Pairing of 20 active electrons in levels of a periodic 6×6 tight-binding lattice: quasi-spin bounds

Above three frozen levels, the model keeps four levels at ε = 0, 1, 2, 3 (in model units), with room for 4, 10, 4, 4 time-reversed pairs. Of the 20 electrons, one in level 1 and one in level 2 stay unpaired (seniority 2), and their fixed energy 1 is left out. With p_j pairs in level j, and S₊ = Σ S_j₊ creating a pair in any state,
H = 2 p₂ + 4 p₃ + 6 p₄ − G S₊S₋, G = 0.25.
Bound the lowest energy E in this sector.

Bounds are rounded outwards (lower ones down, upper ones up), and the terms that go into them to the safe side. Gaps come from the printed numbers, unless stated otherwise.

Blocking leaves Ω = 3, 9, 4, 4 places for 9 pairs. The levels are quasi-spins 3/2, 9/2, 2, 2, with S_j₊S_j₋ = p_j(Ω_j − p_j + 1). The Fermi sea p = (3, 6, 0, 0) gives E ≤ 12 − 0.25·(3·1 + 6·4) = 5.25. The total quasi-spin is ≤ 10, so its Casimir gives S₊S₋ ≤ 9·12 = 108 and E ≥ 12 − 0.25·108 = −15. The state φ that attains 108 fills each level to 9/20, and has energy (9/20)·58 − 27 ≤ −0.90.

Pair vibrations (RPA). Close the lowest two levels, with twelve pairs and energy 18. Let b = S_j₋/√Ω_j above and S_j₊/√Ω_j below. Then b†b is at most the number of excitations and [b, b†] ≤ 1, so Bogoliubov's sum of squares for true bosons, if stable, still bounds H from below. Give the bosons the coupling 0.061, and bound the other 0.189 of G by the Casimir. The modes solve
3/z + 9/(z − 2) + 4/(4 − z) + 4/(6 − z) = 1/0.061.
At z = 2.85 the left side is at most 1.053 + 10.589 + 3.479 + 1.270 < 1/0.061, so this chemical potential is stable, and the roots below that are ≤ 0.154 and 2.85. Their shifts from the closed levels give the zero-point energy, and the three missing pairs count at the chemical potential, so E ≥ 18 − 3·2.85 − (0.154 − 0) − (2.85 − 2) − 0.189·108 ≥ −11.97.

Schur complement. The state φ draws 9 of 20 places without replacement, so its energy variance is (9·11/19)·[244/20 − (58/20)²] ≤ 19.748. Orthogonal to φ the quasi-spin is ≤ 9, so S₊S₋ ≤ 8·11 and H ≥ 12 − 0.25·88 = −10. The lower root of (−0.9 − E)(−10 − E) = 19.748 gives E ≥ −11.82.

Two-level pieces. Write H as a sum of three pieces, each with one step of the spectrum and a share of G, so that E is at least the sum of their minima. With q pairs above level k, a piece is tridiagonal in q, for two quasi-spins that Perron–Frobenius makes maximal.
k | piece | quasi-spins | q | lowest ≥
1 | 2 q − 0.065 S₊S₋ | 3/2, 17/2 | 6 to 9 | 6.583
2 | 2 q − 0.1175 S₊S₋ | 6, 4 | 0 to 8 | −7.548
3 | 2 q − 0.0675 S₊S₋ | 8, 2 | 0 to 4 | −5.540
Piece 1 has diagonal (7.125, 8.735, 10.605, 12.735) and off-diagonal −0.065·(√231, √320, √243). Shifted by −6.583, its pivots are 0.542, 0.351, 0.174, 0.24 > 0.
Piece 3 has diagonal (−4.86, −3.13, −1.13, 1.14, 3.68) and off-diagonal −0.0675·(√288, √432, √420, √264). Shifted by 5.540, its pivots are 0.680, 0.480, 0.312, 0.544, 7.0 > 0.
Summing all three, E ≥ −6.51.

Barta. No off-diagonal element of H is positive, so E is at least the least local energy Hψ/ψ of any ψ > 0. With the amplitude Π x_j^p_j on each placement of the 9 pairs, Hψ/ψ = Σ 2ε_j p_j − G[9 + (Σ p_j/x_j)(Σ (Ω_j − p_j) x_j)]. For x = 1, 0.686, 0.44, 0.367, the five lowest of the 96 fillings p and the highest are
(0, 5, 4, 0): 26 − 0.25·(9 + 16.38·7.212) ≥ −5.79
(3, 6, 0, 0): 12 − 0.25·(9 + 11.747·5.286) ≥ −5.78
(3, 2, 4, 0): 20 − 0.25·(9 + 15.007·6.27) ≥ −5.78
(0, 1, 4, 4): 42 − 0.25·(9 + 21.448·8.488) ≥ −5.77
(1, 4, 4, 0): 24 − 0.25·(9 + 15.922·6.898) ≥ −5.71
(3, 2, 0, 4): 28 − 0.25·(9 + 16.815·6.562) ≥ −1.84
So E ≥ −5.79.

The projected BCS state (S₁₊ + 0.67 S₂₊ + 0.44 S₃₊ + 0.3 S₄₊)⁹|blocked⟩/9! has a squared norm of about 20.3, the t⁹ coefficient of (1 + t)³ (1 + 0.4489 t)⁹ (1 + 0.1936 t)⁴ (1 + 0.09 t)⁴. It has ⟨p⟩ ≈ 2.19, 4.82, 1.29, 0.703 and, from unrounded values, Σ 2ε_j⟨p_j⟩ ≤ 19.00897 and ⟨S₊S₋⟩ ≥ 94.50362, so E ≤ 19.00897 − 0.25·94.50362 ≤ −4.6169. Barta's least and greatest local energies Hψ/ψ for a converged ψ > 0 (96 components, 20 ms) give −4.6226 ≤ E ≤ −4.6225, with ⟨p⟩ ≈ 2.19, 4.81, 1.27, 0.720. That upper bound is a gain of 9.8725 on the sea, of which this projected state misses 0.057%.

The column G = 0.25 gives the gap from each lower bound above to −4.6225, as a share of that gain. The other two use their own gains, and retuned, unrounded bounds.
method | G = 0.0625 | G = 0.25 | G = 1 | time
Casimir | 830% | 105% | 19% | <1 ms
bosons | 272% | 74% | 15% | 70 ms
Schur | 856% | 73% | 2.1% | <1 ms
two-level pieces | 157% | 19% | 0.92% | 20 ms
Barta | 105% | 12% | 0.65% | 30 ms